Three to six bosons with gravity and Yukawa repulsion: energy bounds

N bosons move in the three-dimensional continuum at zero total momentum, with H = Σpᵢ²/2m + Σv(rᵢⱼ) and
v(r) = −1/r + exp(−0.5r)/r.
Units are ħ = m = 1. Bound the ground-state energy E for N = 3 to 6, and decide which clusters are stable.

Bounds and ranges are rounded outwards (lower ends down, upper ends up), with pair levels rounded down, and ⟨h⟩ and its terms up. Percentages come from the printed numbers, and those after ≤ are rounded up.

Pair bounds. E is at least the number of pairs times the lowest level of h = −a∇² + v. Dropping each pair's overall motion gives a = 1/(N − 1); the Hall–Post identity Σ(pᵢ − pⱼ)² = NΣpᵢ² − (Σpᵢ)² drops nothing and gives a = 2/N. From above, exp(−Σrᵢⱼ²/2Ns) gives each pair ⟨h⟩ = 3a/4s + ⟨v⟩. Percentages are gaps to the best upper bound, relative to its size.

N = 3. With a = 0.5, E ≥ 3 × (−0.17446) = −0.52338 (13%); with a ≈ 0.6667, E ≥ 3 × (−0.15498) = −0.46494 (0.64%, 0.02 s). At s = 7.28, E ≤ 3 × (0.06869 − 0.22025) = −0.45468; a function of Σrᵢⱼ² reaches −0.46052.

N = 4. With a ≈ 0.3333, E ≥ 6 × (−0.20190) = −1.21140 (17%); with a = 0.5, E ≥ 6 × (−0.17446) = −1.04676 (0.74%, 0.01 s). At s = 5.42, E ≤ 6 × (0.06919 − 0.24061) = −1.02852; a function of Σrᵢⱼ² reaches −1.03577.

N = 5. With a = 0.25, E ≥ 10 × (−0.2211) = −2.2110 (17%); with a = 0.4, E ≥ 10 × (−0.1896) = −1.8960 (0.74%, 0.02 s). At s = 4.35, E ≤ 10 × (0.06897 − 0.25580) = −1.86830; a function of Σrᵢⱼ² reaches −1.87685.

N = 6. With a = 0.2, E ≥ 15 × (−0.2356) = −3.5340 (18%); with a ≈ 0.3333, E ≥ 15 × (−0.2019) = −3.0285 (0.71%, 0.02 s). At s = 3.66, E ≤ 15 × (0.06831 − 0.26766) = −2.99025; a function of Σrᵢⱼ² reaches −2.99989.

Upper bounds from sums of K Gaussians exp(−Σcᵢⱼrᵢⱼ²), symmetrized as needed:
system | K | E ≤ | gap to the best lower bound | time
N = 3 | 1 | −0.4547 | 2.2% | 0.01 s
N = 3 | 4 | −0.4620 | 0.64% | 0.1 s
N = 3 | 12 | −0.4620 | 0.64% | 0.6 s
N = 3 | 32 | −0.4620 | 0.64% | 2.5 s
N = 4 | 1 | −1.028 | 1.8% | 0.02 s
N = 4 | 4 | −1.0391 | 0.74% | 0.4 s
N = 4 | 10 | −1.0391 | 0.74% | 1.7 s
N = 4 | 24 | −1.0391 | 0.74% | 8.0 s
N = 5 | 1 | −1.868 | 1.5% | 0.02 s
N = 5 | 2 | −1.882 | 0.74% | 0.5 s
N = 5 | 6 | −1.882 | 0.74% | 4.4 s
N = 5 | 14 | −1.882 | 0.74% | 27 s
N = 6 | 1 | −2.990 | 1.3% | 0.2 s
N = 6 | 2 | −3.007 | 0.71% | 6.4 s
N = 6 | 4 | −3.007 | 0.71% | 23 s
N = 6 | 7 | −3.007 | 0.71% | 87 s
Temple's inequality is not used, as it needs ⟨H²⟩, which for this potential and these states was not available in closed form.

Uncertified moments, in h's lowest level / in the last trial state:
N | ⟨T⟩ | rms r | R: probability of r < R
3 | 0.2020 / 0.2032 | 4.903 / 4.830 | 1.9: 0.103 / 0.096; 4: 0.489 / 0.484; 8.4: 0.948 / 0.957
4 | 0.4074 / 0.4107 | 4.206 / 4.127 | 1.6: 0.095 / 0.087; 3.5: 0.500 / 0.492; 7.2: 0.949 / 0.961
5 | 0.6771 / 0.6833 | 3.755 / 3.679 | 1.5: 0.106 / 0.095; 3.1: 0.491 / 0.481; 6.4: 0.949 / 0.962
6 | 1.008 / 1.018 | 3.432 / 3.362 | 1.3: 0.091 / 0.081; 2.9: 0.507 / 0.497; 5.8: 0.947 / 0.961
Dividing ⟨h⟩'s excess by h's even-parity gap bounds the chance that a pair is outside that level: (−0.154000 + 0.15498)/0.09453 ≤ 1.1% for N = 3, (−0.173183 + 0.17446)/0.10097 ≤ 1.3% for N = 4, (−0.18820 + 0.1896)/0.1048 ≤ 1.4% for N = 5 and (−0.20046 + 0.2019)/0.1072 ≤ 1.4% for N = 6.

Results. Two particles have energy in [−0.12812, −0.12811]. For N = 3, −0.46494 ≤ E ≤ −0.4620: it is 0.3338 to 0.3369 below its lowest break-up threshold. For N = 4, −1.04676 ≤ E ≤ −1.0391: it is 0.574 to 0.585 below its lowest break-up threshold. For N = 5, −1.8960 ≤ E ≤ −1.882: it is 0.835 to 0.857 below its lowest break-up threshold. For N = 6, −3.0285 ≤ E ≤ −3.007: it is 1.111 to 1.147 below its lowest break-up threshold.